The dipole moment μ_z of thioformaldehyde from density matrices under an energy cap

Thioformaldehyde, H₂CS, is planar (yz), with C–S in that order along the twofold axis z. It has C–H = 1.10 Å, C–S = 1.61 Å and ∠HCS = 123°. Ĥ is the Coulomb Hamiltonian of 8 electrons (16 more are frozen) in 8 orbitals: 2b₂² 7a₁² 2b₁² 3b₂² of Hartree–Fock (RHF) in cc-pVDZ, and the 4 virtual combinations closest to the STO-3G space. Its rounded integrals define a finite-basis problem, not the continuum one. Energies are in mEh, with totals counted from E(RHF) = −436.529 Eh. The Fock levels are 2b₂ −633 (53% on C), 7a₁ −538 (64% on S), 2b₁ −415 (59% on S), 3b₂ −348 (91% on S), 3b₁ 148 (59% on C), 8a₁ 502 (42% on C), 4b₂ 615 (52% on H) and 9a₁ 622 (47% on C). Percentages are uncertified weights of orbitals on sets of like atoms and, below, of vectors in excitations i → a of the RHF determinant (only the largest are listed).

ψ is the lowest of 480 ¹A₁ states (in C₂v), and A is the dipole moment μ_z, Σqz over all charges q, about the centre of nuclear charge (in D). Operators are projected on these states. Enclose ⟨A⟩ in ψ by semidefinite programs over the 337 elements of the one- and two-electron density matrices, given the electron number N, the spin S and an upper bound U on the energy. Bounds are rounded outwards. Widths are taken from the printed bounds; other table entries, intermediate steps and diagnostics use unrounded values.

The one-electron matrix of A has the rounded eigenvalues −3.57, −2.92, −2.49, 2.82, 4.6, 4.73, 7.51, 8.14, and the frozen electrons add −8.23. Filling the unrounded ones from either end with 4 pairs gives A₋ = −20.6 ≤ A ≤ A₊ = 41.8. Shell by shell, RHF gives −8.228 (frozen electrons) + 2×5.576 (2b₂) − 2×1.098 (7a₁) + 2×0.471 (2b₁) − 2×1.884 (3b₂) ≈ −2.10. Every state has ⟨O†O⟩ ≥ 0 for O ~ aa (D), a†a† (Q) and a†a (G), and ⟨O†O + OO†⟩ ≥ 0 for aaa (T1) and a†aa (T2). For O ~ a†a that keep its spin and spatial symmetry, the eigenstate ψ also obeys 7 Brillouin equations ⟨[Ĥ, O]⟩ = 0 (B) and, being the lowest, stability, ⟨[O†, [Ĥ, O]]⟩ ≥ 0 (St). So ⟨A⟩ lies between the extremes of A over all density matrices that pass these tests and have ⟨Ĥ⟩ ≤ U; no gap is needed. With U = −63.65, from full CI, verified dual solutions give these intervals, whose widths are in units of 0.494, the distance from RHF's −2.098 to the uncertified true −1.604:
conditions | largest block | seconds | energy ≥ | ⟨A⟩ | width
D and occupations ≤ 2 | 15 | 0.11 | −1979 | [−14.6, 19.1] | 68
DQ | 15 | 0.14 | −292 | [−6.5, 9.8] | 33
DQG | 22 | 0.31 | −70.7 | [−2.9, −0.1] | 5.7
DQG + B | 22 | 0.30 | −70.7 | [−1.82, −1.11] | 1.4
DQG + T1 + T2 | 144 | 6.6 | −63.86 | [−1.83, −1.37] | 0.93
DQG + T1 + T2 + B | 144 | 7.0 | −63.86 | [−1.66, −1.54] | 0.24

B removes 75% of the DQG width. It cannot raise the energy bound, since the relaxed set is closed under orbital rotations. T1 and T2 take the distance from that bound to U from 7.05 to 0.21, for which a square-root law predicts a width of 2.8×√(0.21/7.05) ≈ 0.48; it is 0.46. Keeping occupations between 0 and 2, DQG + B gives [−2.1, −0.8] without D, [−1.90, −0.90] without Q and [−3.0, 9.1] without G.

On states of this N and S, with the squares O†O sorted by O's spin, the DQG certificates read, with rounded multipliers, A + 2.9 ⪰ 0.0941(U − Ĥ) + squares, whose mean in ψ includes 66% from singlet G, 16% from triplet G and 8.2% from singlet D; and −0.1 − A ⪰ 0.0942(U − Ĥ) + squares, whose mean in ψ includes 67% from singlet G, 16% from triplet G and 6.7% from singlet D. DQG's extreme one-electron density matrices (uncertified) differ most in:
element | of A | at the minimum | in ψ | at the maximum
2b₁–3b₁ | 3.55 | −0.068 | 0.038 | 0.134
7a₁–8a₁ | 2.95 | −0.045 | −0.002 | 0.047
3b₂–4b₂ | 1.89 | −0.015 | 0.016 | 0.072
2b₂–4b₂ | 1.29 | −0.035 | 0.009 | 0.047
The minimum has |⟨[Ĥ, O]⟩| = 140 for the rotation of 2b₁ into 3b₁, and a violated doublet T2 condition, led by a†(3b₂) a(2b₂) a(4b₂). The maximum has |⟨[Ĥ, O]⟩| = 140 for the rotation of 2b₁ into 3b₁, and a violated doublet T2 condition, led by a†(2b₂) a(2b₂) a(4b₂).

Looser caps give these intervals, beside the extremes over genuine states under the same cap:
cap U | all ¹A₁ states (uncertified) | DQG | DQG + B | DQG + B + St
none | – | [−20.6, 41.8] | [−16.6, 40.8] | [−8.2, 21.0]
0 (RHF) | [−5.6, 2.4] | [−5.7, 2.8] | [−2.6, 0.1] | [−2.6, 0.1]
−61.0 (CISD) | [−2.4, −0.8] | [−3.1, 0.1] | [−1.87, −1.03] | [−1.87, −1.03]
−63.65 (full CI) | [−1.636, −1.573] | [−2.9, −0.1] | [−1.82, −1.11] | [−1.82, −1.11]

Under the RHF and CISD caps, DQG + B gives a narrower interval than perfect knowledge of which density matrices belong to states would. With no cap, B and St leave 47% of DQG's interval, and B alone 92%. The RHF value, −2.098, is first excluded by DQG + B, and DQG + T1 + T2 + B proves that correlation in this space raises ⟨A⟩ by 0.43 to 0.56 D. ⟨A⟩ is negative, as DQG is the first to prove.